Building Bazley's bound for ¹Σ⁺, ³Σ⁺ and ³Π in two electrons on charges 5/4 and 3/4 at R = 2 bohr

Two electrons move in the continuum around fixed point charges: X(1) and X(2) are a distance R apart, where R = 2. In atomic units Ĥ = h₁ + h₂ + 1/r₁₂, with h = −∇²/2 − (5/4)/r_X(1) − (3/4)/r_X(2). Energies omit the Coulomb energy among the centres, (15/16)/2 = 0.46875. The point group is C∞v, of whose rotations about the z axis only multiples of 45° are used to sort the states. In each of the sectors ¹Σ⁺ (totally symmetric), ³Σ⁺ and ³Π (transforming like x), the levels are E₀ ≤ E₁ ≤ …, with each multiplet counted once. Which configurations carry the lower bound on E₀?

Bounds are rounded outwards (lower ones down, upper ones up). Gaps and percentages come from the printed numbers.

The states of h below −0.099 are counted by the eigenvalues above 1 of its Birman–Schwinger kernel. Expanding that in 1300 Sturmians, with a bound on the rest, shows that eigenvalue number 31 is at most 0.93, so there are only 30: 10×σ + 6×π + 3×δ + φ. Gaussian orbitals |i⟩ approximate those, and 3×σ + 2×π more, marked °, allow for correlation. Bounds on their residuals prove h ≥ Σ eᵢ|i⟩⟨i| − 0.099(1 − P), where P projects on all 37. These are the main ones used below, with their radius about the centre of charge, their mean inverse distance from each kind of centre (which shows where they sit) and their e:

orbital | √⟨r²⟩ | ⟨1/r_X(1)⟩ | ⟨1/r_X(2)⟩ | e
1σ | 1.43 | 1.20 | 0.61 | −1.1826
2σ | 2.32 | 0.58 | 0.81 | −0.6352
1π | 3.19 | 0.40 | 0.37 | −0.4333
3σ | 4.30 | 0.36 | 0.27 | −0.3729
4σ | 6.0 | 0.24 | 0.27 | −0.2501
5σ | 5.2 | 0.25 | 0.25 | −0.2350
2π | 5.5 | 0.23 | 0.23 | −0.2263
1δ | 5.9 | 0.21 | 0.20 | −0.2134
3π | 7.4 | 0.19 | 0.18 | −0.2023
6σ | 8.8 | 0.18 | 0.15 | −0.1816
4π | 11 | 0.13 | 0.13 | −0.1266
10σ | 15 | 0.11 | 0.09 | −0.1073
11σ° | 5.0 | 0.61 | 0.96 | −0.0124
12σ° | 4.3 | 0.65 | 0.67 | 0.0061
8π° | 5.3 | 0.63 | 0.37 | 0.0083
13σ° | 5.1 | 1.13 | 0.42 | 0.0525

Without repulsion a configuration has its bare energy, the sum of its e. A state with an electron outside P is only known to lie above −1.1826 − 0.099 = −1.2816, a ceiling on every bound from these orbitals. Bazley's projection restores part of the repulsion: by Cauchy–Schwarz, 1/r₁₂ is at least the operator that is (Q r₁₂ Q)⁻¹ on a set Q of configurations and 0 elsewhere, so that replacement lowers every level. A bound is set either by an eigenvalue of the matrix inside Q or by something left outside. Q starts from the lowest configuration. Each later step adds the lowest one outside if that holds the bound down, and otherwise the one that gains most at that step. The first few give a certificate: with their bare energies D on a diagonal and a rounded matrix M ≥ Q r₁₂ Q, completing squares in D + M⁻¹ − x leaves as many negative ones as there are eigenvalues below x. That is done with the exact M⁻¹ and shown rounded, without terms under 0.0005, and rounding M and x can leave it a little below the table's row for the same configurations. The conclusions use each table's last row, and not these short certificates.

¹Σ⁺ has 13·14/2 (σ⊗σ) + 8·9/2 (π⊗π) + 3·4/2 (δ⊗δ) + 1·2/2 (φ⊗φ) = 134 configurations. From above, 256 correlated Gaussians give −1.7223, which leaves 0.6429 to recover from bare (1σ)².

added to Q | its bare energy | bound set by | E₀ ≥ | recovered
(1σ)² | −1.1826 − 1.1826 = −2.3652 | 1σ 2σ | −1.8178 | 85.1%
1σ 2σ | −1.1826 − 0.6352 = −1.8178 | Q's matrix | −1.7956 | 88.6%
1σ 3σ | −1.1826 − 0.3729 = −1.5555 | Q's matrix | −1.7877 | 89.8%
1σ 13σ° | −1.1826 + 0.0525 = −1.1301 | Q's matrix | −1.7807 | 90.9%
(2σ)² | −0.6352 − 0.6352 = −1.2704 | Q's matrix | −1.7752 | 91.8%
1σ 6σ | −1.1826 − 0.1816 = −1.3642 | Q's matrix | −1.7720 | 92.3%
1σ 10σ | −1.1826 − 0.1073 = −1.2899 | Q's matrix | −1.7691 | 92.7%
all 134 |  | Q's matrix | −1.7464 | 96.3%

For the first three, with x = −1.789:

rows of M | rows of M⁻¹, to four decimals | diagonal of D + M⁻¹ − x
1.754  −0.289  −0.454 | 0.5981  0.0699  0.0636 | 0.0219
−0.289  2.306  0.184 | 0.0699  0.4434  −0.0123 | 0.4146
−0.454  0.184  4.069 | 0.0636  −0.0123  0.2534 | 0.4869

The quadratic form is about 0.487(v₃ + 0.131v₁ − 0.025v₂)² + 0.414(v₂ + 0.173v₁)² + 0.0013v₁². Outside Q nothing is below 1σ 4σ at −1.4327, so E₀ ≥ −1.789, against the table's −1.7877.

³Σ⁺ has 13·12/2 (σ⊗σ) + 8·7/2 (π⊗π) + 3·2/2 (δ⊗δ) = 109 configurations. From above, 256 correlated Gaussians give −1.4472, which leaves 0.3706 to recover from bare 1σ 2σ.

added to Q | its bare energy | bound set by | E₀ ≥ | recovered
1σ 2σ | −1.1826 − 0.6352 = −1.8178 | 1σ 3σ | −1.5555 | 70.8%
1σ 3σ | −1.1826 − 0.3729 = −1.5555 | Q's matrix | −1.4718 | 93.4%
2σ 3σ | −0.6352 − 0.3729 = −1.0081 | Q's matrix | −1.4683 | 94.3%
2σ 12σ° | −0.6352 + 0.0061 = −0.6291 | Q's matrix | −1.4658 | 95.0%
1σ 11σ° | −1.1826 − 0.0124 = −1.1950 | Q's matrix | −1.4641 | 95.4%
2σ 5σ | −0.6352 − 0.2350 = −0.8702 | Q's matrix | −1.4630 | 95.7%
1σ 4σ | −1.1826 − 0.2501 = −1.4327 | Q's matrix | −1.4620 | 96.0%
all 109 |  | Q's matrix | −1.4522 | 98.7%

For the first three, with x = −1.471:

rows of M | rows of M⁻¹, to four decimals | diagonal of D + M⁻¹ − x
2.90  −0.12  −0.45 | 0.3504  0.0119  0.0330 | 0.0036
−0.12  4.16  −0.22 | 0.0119  0.2414  0.0120 | 0.1569
−0.45  −0.22  4.86 | 0.0330  0.0120  0.2094 | 0.6723

The quadratic form is about 0.672(v₃ + 0.049v₁ + 0.018v₂)² + 0.157(v₂ + 0.072v₁)² + 0.0012v₁². Outside Q nothing is below 1σ 4σ at −1.4327, so E₀ ≥ −1.471, against the table's −1.4683.

³Π has 13·8 (σ⊗π) + 8·3 (π⊗δ) + 3·1 (δ⊗φ) = 131 configurations. From above, 256 correlated Gaussians give −1.3143, which leaves 0.3016 to recover from bare 1σ 1π.

added to Q | its bare energy | bound set by | E₀ ≥ | recovered
1σ 1π | −1.1826 − 0.4333 = −1.6159 | 1σ 2π | −1.4089 | 68.6%
1σ 2π | −1.1826 − 0.2263 = −1.4089 | 1σ 3π | −1.3849 | 76.6%
1σ 3π | −1.1826 − 0.2023 = −1.3849 | Q's matrix | −1.3252 | 96.4%
1π 3σ | −0.4333 − 0.3729 = −0.8062 | Q's matrix | −1.3232 | 97.0%
2σ 2π | −0.6352 − 0.2263 = −0.8615 | Q's matrix | −1.3225 | 97.3%
1π 1δ | −0.4333 − 0.2134 = −0.6467 | Q's matrix | −1.3219 | 97.5%
1σ 8π° | −1.1826 + 0.0083 = −1.1743 | Q's matrix | −1.3214 | 97.6%
all 131 |  | Q's matrix | −1.3171 | 99.1%

For the first four, with x = −1.325:

rows of M | rows of M⁻¹, to four decimals | diagonal of D + M⁻¹ − x
3.37  −0.19  −0.87  −0.45 | 0.3104  0.0098  0.0378  0.0249 | 0.0195
−0.19  5.35  0.18  0.00 | 0.0098  0.1874  −0.0036  0.0009 | 0.1035
−0.87  0.18  7.04  0.10 | 0.0378  −0.0036  0.1468  0.0004 | 0.0869
−0.45  0.00  0.10  5.45 | 0.0249  0.0009  0.0004  0.1855 | 0.7043

The quadratic form is about 0.704(v₄ + 0.035v₁ + 0.001v₂ + 0.001v₃)² + 0.103(v₂ + 0.094v₁ − 0.035v₃)² + 0.0868(v₃ + 0.439v₁)² + 0.0010v₁². Outside Q nothing is below 1σ 4π at −1.3092, so E₀ ≥ −1.325, against the table's −1.3232.

Taking out of the full Q every configuration with an orbital of one symmetry lowers the bounds by:

orbitals | ¹Σ⁺ | ³Σ⁺ | ³Π
σ | 0.6188 (to bare (1σ)²) | 0.3656 (to bare 1σ 2σ) | 0.2988 (to bare 1σ 1π)
π | 0.0128 | 0.0027 | 0.2988 (to bare 1σ 1π)
δ | under 0.0001 | under 0.0001 | 0.0012
φ | under 0.0001 | unused | under 0.0001

The full bounds took 21 s. In the vector that attains each (uncertified), the slack comes from the projected repulsion and from replacing h by e. Those two parts reach from the unrounded bound up to that vector's own true energy, and so need not add up to the gap to the Gaussians' upper bound. That gap is also given relative to the ionization energy (the ion's ground energy, from a separate trial function, less this level's upper bound: −1.182 + 1.722 = 0.540 for ¹Σ⁺, −1.182 + 1.447 = 0.265 for ³Σ⁺, −1.182 + 1.314 = 0.132 for ³Π).

sector | leading weights | true − projected repulsion | ⟨h₁ + h₂⟩ − bare | gap
¹Σ⁺ | (1σ)² 0.904, 1σ 2σ 0.036, 1σ 3σ 0.035 | 0.5664 − 0.5400 = 0.0264 | 0.0050 | 0.0241 (4.5%)
³Σ⁺ | 1σ 2σ 0.935, 1σ 4σ 0.039, 1σ 3σ 0.0068 | 0.3388 − 0.3353 = 0.0035 | 0.0039 | 0.0050 (1.9%)
³Π | 1σ 1π 0.774, 1σ 3π 0.205, 1σ 2π 0.012 | 0.2467 − 0.2439 = 0.0028 | 0.0013 | 0.0028 (2.1%)